A polyomino of 13 squares in the magnetic field B = 2

· ■ ■ ■ ■ ·
· ■ ■ ■ ■ ■
■ ■ ■ · ■ ·

These unit squares have the origin at the picture's lower left corner. Bound the lowest eigenvalue λ₁ of the continuum (−i∇ − A)², with curl A = B and hard walls.

Bounds, including that on |A|, are rounded outwards (lower ones down, upper ones up). Percentages come from the printed bounds.

The flux is 2×13/2π = 4.14 quanta. Take A = B(−0.8y + 1.2, 0.2x − 0.5).

hull corner | A/B | squared
(5, 3) | (−1.2, 0.5) | 1.69
(1, 3) | (−1.2, −0.3) | 1.53
(0, 1) | (0.4, −0.5) | 0.41
(0, 0) | (1.2, −0.5) | 1.69
(5, 0) | (1.2, 0.5) | 1.69
(6, 1) | (0.4, 0.7) | 0.65
(6, 2) | (−0.4, 0.7) | 0.65

So |A| ≤ 1.3B, and by the triangle inequality no √λₙ moves faster than 1.3 per unit of B. If the bound so carried for level n exceeds Ritz value n − 1, Lehmann–Goerisch restores tight lower bounds below n. Each step thus spends at least one level. At B = 0, where Lehmann–Goerisch starts the chain from Liu's bound on a higher level, 2.4907 ≤ λ₁ ≤ 2.4910. Each row carries one bound to the next field, checks it against the Ritz value below it, and encloses λ₁ there.

at the old B | new B | carried bound | Ritz | λ₁
λ₃₂ ≥ 40.89 | 0.06 | (√40.89 − 0.078)² ≥ 39.89 | λ₃₁ ≤ 38.81 | 2.491 to 2.492
λ₂₉ ≥ 37.81 | 0.14 | (√37.81 − 0.104)² ≥ 36.54 | λ₂₈ ≤ 35.93 | 2.493 to 2.494
λ₂₇ ≥ 35.18 | 0.18 | (√35.18 − 0.052)² ≥ 34.56 | λ₂₆ ≤ 33.98 | 2.494 to 2.496
λ₂₆ ≥ 33.65 | 0.26 | (√33.65 − 0.104)² ≥ 32.45 | λ₂₅ ≤ 31.96 | 2.499 to 2.500
λ₂₄ ≥ 30.97 | 0.3 | (√30.97 − 0.052)² ≥ 30.39 | λ₂₃ ≤ 29.68 | 2.502 to 2.503
λ₂₃ ≥ 29.48 | 0.32 | (√29.48 − 0.026)² ≥ 29.19 | λ₂₂ ≤ 28.79 | 2.503 to 2.504
λ₂₂ ≥ 28.59 | 0.38 | (√28.59 − 0.078)² ≥ 27.76 | λ₂₁ ≤ 27.49 | 2.509 to 2.510
λ₂₁ ≥ 27.28 | 0.46 | (√27.28 − 0.104)² ≥ 26.20 | λ₂₀ ≤ 25.97 | 2.517 to 2.518
λ₂₀ ≥ 25.75 | 0.54 | (√25.75 − 0.104)² ≥ 24.70 | λ₁₉ ≤ 24.41 | 2.527 to 2.528
λ₁₉ ≥ 24.25 | 0.6 | (√24.25 − 0.078)² ≥ 23.48 | λ₁₈ ≤ 23.31 | 2.536 to 2.537
λ₁₇ ≥ 22.93 | 0.64 | (√22.93 − 0.052)² ≥ 22.43 | λ₁₆ ≤ 22.02 | 2.542 to 2.543
λ₁₆ ≥ 21.91 | 0.74 | (√21.91 − 0.13)² ≥ 20.70 | λ₁₅ ≤ 20.47 | 2.559 to 2.561
λ₁₅ ≥ 20.43 | 0.82 | (√20.43 − 0.104)² ≥ 19.50 | λ₁₄ ≤ 19.35 | 2.575 to 2.576
λ₁₄ ≥ 19.27 | 0.94 | (√19.27 − 0.156)² ≥ 17.92 | λ₁₃ ≤ 17.71 | 2.601 to 2.603
λ₁₃ ≥ 17.67 | 1.02 | (√17.67 − 0.104)² ≥ 16.80 | λ₁₂ ≤ 16.57 | 2.621 to 2.622
λ₁₂ ≥ 16.53 | 1.1 | (√16.53 − 0.104)² ≥ 15.69 | λ₁₁ ≤ 15.63 | 2.642 to 2.643
λ₁₁ ≥ 15.53 | 1.18 | (√15.53 − 0.104)² ≥ 14.72 | λ₁₀ ≤ 14.47 | 2.665 to 2.666
λ₁₀ ≥ 14.39 | 1.28 | (√14.39 − 0.13)² ≥ 13.42 | λ₉ ≤ 13.21 | 2.695 to 2.696
λ₉ ≥ 13.16 | 1.32 | (√13.16 − 0.052)² ≥ 12.78 | λ₈ ≤ 12.63 | 2.708 to 2.709
λ₈ ≥ 12.57 | 1.42 | (√12.57 − 0.13)² ≥ 11.66 | λ₇ ≤ 11.45 | 2.742 to 2.743
λ₇ ≥ 11.41 | 1.58 | (√11.41 − 0.208)² ≥ 10.04 | λ₆ ≤ 9.929 | 2.800 to 2.802
λ₆ ≥ 9.849 | 1.62 | (√9.849 − 0.052)² ≥ 9.525 | λ₅ ≤ 9.291 | 2.816 to 2.817
λ₅ ≥ 9.248 | 1.86 | (√9.248 − 0.312)² ≥ 7.447 | λ₄ ≤ 7.325 | 2.917 to 2.918
λ₄ ≥ 7.282 | 2 | (√7.282 − 0.182)² ≥ 6.332 | λ₃ ≤ 5.576 | 2.98211 to 2.98246

After 24 steps with 2051 quintic functions (12 s), 2.98211 ≤ λ₁ ≤ 2.98246, a width of 0.071% of the magnetic shift, which is about 2.98246 − 2.4907 = 0.49176. Also 4.090 ≤ λ₂ ≤ 4.092 and 5.570 ≤ λ₃ ≤ 5.576. The Landau bound λ₁ ≥ B reaches 67% of λ₁, and the diamagnetic bound, which is the field-free 2.4907, reaches 84%. Uncertified, the field-free state has the position covariance C ≈ [0.547, 0.106; 0.106, 0.251], so its shift B² det C/tr C ≈ 0.632 in the best linear gauge is 1.29 times the true one.